Glauber dynamics of the Ising antiferromagnet in a field on the pyrochlore lattice

Every site of the pyrochlore lattice (each site has 6 neighbours) has a spin + or −. A configuration's weight has a factor 4/5 per bond with equal spins and 3 per +. At rate 1 each site is redrawn given the rest. Bound the generator's least nonzero decay rate Δ, for all large periodic systems whose sides are multiples of 6 cells.

All bounds and ranges are rounded outwards (lower limits down, upper ones up). The percentage width comes from the printed bounds.

Dobrushin's bound. A one-site difference between two coupled copies heals at rate 1. It spreads to a neighbour no faster than its influence, the total variation by which it changes that neighbour's law. So Δ ≥ 1 − Σ influence. Throughout, outside neighbours are treated as independent, even if shared or adjacent, which only adds cases. A site's law, as one neighbour (the partner) changes, with one row for each value of its odds:
other neighbours | odds +:− without the partner | P(+) if the partner is +, − | influence (decimals rounded up)
+++++ | 3072:3125 | 12288/27913, 768/1393 | 0.1112
++++− | 192:125 | 768/1393, 48/73 | 0.1063
+++−− | 12:5 | 48/73, 3/4 | 27/292
++−−− | 15:4 | 3/4, 75/91 | 27/364
+−−−− | 375:64 | 75/91, 1875/2131 | 0.0557
−−−−− | 9375:1024 | 1875/2131, 46875/50971 | 0.0398
With the largest influences rounded up, 1 − (6·0.1112) gives Δ ≥ 0.3328.

Pairs. Minus the generator is a sum H of projectors hₓ = 1 − (conditional average over site x), which commute unless adjacent, so H² ≥ H + Σ{h,h′} over bonds. Also {h,h′} ≥ −c(h + h′), with c the two sites' maximal correlation given the rest. The largest distinct values:
their odds without each other | joint weights | c²
3072:3125, 3072:3125 | [[9437184,12000000], [12000000,9765625]] | 0.012344
So the largest c equals the largest influence, and this gains nothing on Dobrushin.

The coefficient of h may depend on the other sites, which h leaves alone. An exact check shows {h,h′} + ah + a′h′ ≥ 0 with these a, listed by the site's odds without its partner, for partner +, −:
3072:3125 → 0.1, 0.13; 9375:1024 → 0.04, 0.1; 192:125 → 0.1, 0.14; 375:64 → 0.05, 0.11; 12:5 → 0.08, 0.13; 15:4 → 0.07, 0.13
Over its bonds, a site's a add up to 6·0.1 = 0.6 amid ++++++; 0.13 + 5·0.1 = 0.63 amid +++++−; 2·0.14 + 4·0.08 = 0.6 amid ++++−−; 3·0.13 + 3·0.07 = 0.6 amid +++−−−; 2·0.05 + 4·0.13 = 0.62 amid ++−−−−; 0.04 + 5·0.11 = 0.59 amid +−−−−−; 6·0.1 = 0.6 amid −−−−−−. The largest possible sum is 0.63, so Δ ≥ 0.37.

Clusters. A semidefinite program shares the products in H² among the bonds and the connected sets of k sites, so that each set's Σb{h,h′} + Σah is ≥ 0 for every boundary. Then Δ ≥ 1 − Σa, summed over the sets that contain a site.
k | shapes | boundary cases | Δ ≥ (each a constant) | Δ ≥ (each a depends on the neighbours) | unknowns in the latter | seconds
2 | 1 | 21 | 0.333 | 0.422 | 12 | 0.02
3 | 2 | 161 | 0.668 | 0.692 | 57 | 0.3
4 | 3 | 881 | 0.781 | 0.793 | 125 | 9.7
Without the positive products of non-neighbours, k = 4 gives 0.793.

Upper bound. Δ ≤ ⟨H²⟩/⟨H⟩ for any test function. Take Σεₓuₓ, with u = 1, −1 on +, − and ε having phases in multiples of π/3 whose differences have mean cosine −1/3 (averaging over the pattern's symmetric images gives every such bond that mean). With dₓ = hₓuₓ, the ratio is 1 + 2Σ_bonds Re(ε*ε′)⟨dd′⟩/Σ_sites |ε|²⟨d²⟩. Each average lies between its extremes over all boundary conditions of a surrounding patch:
patch | ⟨d²⟩ | ⟨dd′⟩ | Δ ≤
10 sites (0.02 s) | 0.799 to 0.937 | 0.0713 to 0.097 | 0.848
14 sites (0.04 s) | 0.808 to 0.924 | 0.0728 to 0.094 | 0.843
20 sites (0.7 s) | 0.821 to 0.899 | 0.0745 to 0.0905 | 0.835
Per cell, the last is 1 + (−8·0.0745)/(4·0.899). So 0.793 ≤ Δ ≤ 0.835, a width of 5.0% of the upper bound.